¹⁹⁹Pb in the i13/2–p3/2–f5/2–p1/2 shell model with a surface delta force

¹⁹⁹Pb is modelled as 17 neutrons outside an inert ¹⁸²Pb core, in the finite basis of the orbits 0i13/2, 2p3/2, 1f5/2 and 2p1/2 at ε = 0, 0.7, 1 and 1.6 MeV. They interact only through the surface delta force −4πA δ(Ω₁₂), with all radial integrals set to 1 and A = 0.1 MeV. Bound the ground-state energy E, the lowest of 157,353 levels.

After allowing for any numerical error, bounds are rounded outwards (lower ones down, upper ones up). Gaps come from the printed numbers.

Some diagonal elements of the interaction V, in MeV:
i13/2–i13/2, J = 0, 2, 4, 6, 8, 10, 12: −0.70, −0.17, −0.09, −0.06, −0.04, −0.03, −0.02
i13/2–p3/2, J = 5…8: −0.18, 0, −0.06, 0
i13/2–f5/2, J = 4…9: 0, −0.03, 0, −0.06, 0, −0.16
p3/2–p3/2, J = 0, 2: −0.20, −0.04
p3/2–f5/2, J = 1…4: 0, −0.03, 0, −0.11
f5/2–f5/2, J = 0, 2, 4: −0.30, −0.07, −0.03
Between J = 0 pairs in i13/2, p3/2, f5/2, p1/2, V ≈ [−0.70, −0.37, −0.46, −0.26; −0.37, −0.20, −0.24, −0.14; −0.46, −0.24, −0.30, −0.17; −0.26, −0.14, −0.17, −0.10].

Average over all determinants of (i13/2)¹⁴ (p3/2)³. Pair counts times means of the unrounded V are 91·(−0.0538) for i13/2–i13/2, 42·(−0.0500) for i13/2–p3/2 and 3·(−0.0667) for p3/2–p3/2. With Σε = 2.1, this centroid gives E ≤ −5.09.

H is the sum over 136 pairs of V + (ε₁ + ε₂)/16, whose lowest eigenvalues are at least −1.246 (J = 0⁺), −0.434 (J = 2⁺), −0.183 (J = 4⁺) and −0.160 (J = 5⁻). So E ≥ 136·(−1.246) ≥ −169.46. By Sasaki's bound one pair state holds at most (17 − 1)/2 = 8 pairs, so filling the multiplets gives E ≥ 8·(−1.246) + 40·(−0.434) + 72·(−0.183) + 16·(−0.160) ≥ −43.07.

Minimizing ⟨H⟩ over two-body density matrices that obey necessary conditions gives a lower bound. Coupled to good angular momentum, the matrix has 67 entries. D, Q and G require ⟨O†O⟩ ≥ 0 for O = aa, a†a† and a†a, and T1 and T2 require ⟨O†O + OO†⟩ ≥ 0 for a†a†a† and a†a†a, in blocks labelled by the rank and parity of O. Where a row's optimum clearly violates a block not yet imposed, one is named.
conditions | blocks, largest size | E ≥ | gap | violated eigenvalue | time
D | 15, 6 | −169.42 | 34135% | G(1⁺): −11 | 20 ms
DQ | 30, 6 | −44.69 | 8150% | G(1⁺): −3.6 | 40 ms
DG | 35, 9 | −6.29 | 150% | Q(0⁺): −0.37 | 60 ms
DQG | 50, 9 | −6.04 | 98% | T2(1/2⁻): −0.030 | 90 ms
+T1 | 80, 16 | −6.04 | 98% | T2(5/2⁻): −0.028 | 0.2 s
+T2 | 115, 50 | −5.96 | 81% | – | 0.9 s
From above, Hartree–Fock (0.1 s) gives −5.10 and diagonalization in the better parity sector (78,746 states, 11 s) gives −5.57. So −5.96 ≤ E ≤ −5.57 MeV, with the lower bound from the +T2 row, whose own certificate isn't printed. Gaps to that upper bound are shares of 0.48 MeV, the trial state's gain below the centroid.

In the trial state, the DQG certificate's squares make up its gap of 0.47 MeV (G 91%, Q 8%, D 1%). Of its 20 G blocks, these matter most. Listed, from unrounded values, are the lowest eigenvalue at the DQ optimum, the MeV lost if the block is dropped, its squares' value in the trial state, and the main transitions in its leading square.
block | eigenvalue | loss | value | transitions
(1⁺) | −3.62 | 1.0 | 0.16 | 94% i13/2→i13/2
(3⁺) | −3.25 | 0.17 | 0.09 | 96% i13/2→i13/2
(4⁻) | −2.41 | 0.023 | 0.01 | 95% f5/2→i13/2, 5% i13/2→f5/2
(5⁻) | −2.41 | 0.014 | 0.05 | 63% p3/2→i13/2, 28% f5/2→i13/2, 9% i13/2→p3/2
(7⁻) | −2.67 | 0.012 | 0.02 | 67% p1/2→i13/2, 18% f5/2→i13/2, 10% p3/2→i13/2
(5⁺) | −2.92 | 0.0089 | 0.01 | 96% i13/2→i13/2, 4% f5/2→f5/2
(2⁺) | −3.25 | 0.0071 | 0.06 | 47% p1/2→f5/2, 37% p1/2→p3/2, 9% f5/2→p1/2

The orbits' occupations (uncertified), and the number of pairs in the fullest J = 0 state, with I the total spin:
optimum | i13/2 | p3/2 | f5/2 | p1/2 | pairs | ⟨I²⟩
DQ | 10.02 | 2.52 | 3.50 | 0.97 | 36.28 | −1556.9
DQG | 13.18 | 2.53 | 1.18 | 0.11 | 2.05 | 0.03
+T1 | 13.18 | 2.52 | 1.19 | 0.11 | 2.05 | 0.03
+T2 | 13.25 | 2.44 | 1.20 | 0.10 | 2.01 | 0.9
Hartree–Fock | 14.00 | 2.99 | 0.01 | 0.004 | 1.00 | 3.8
diagonalization | 13.52 | 2.52 | 0.88 | 0.08 | 1.44 | 3.8

With ⟨H⟩ ≤ −5.57 added, the last rung proves that the lowest state has, on average, 11.79 to 13.98 nucleons in i13/2, 0.82 to 3.66 in p3/2, 0.13 to 2.99 in f5/2 and 0.00 to 0.78 in p1/2.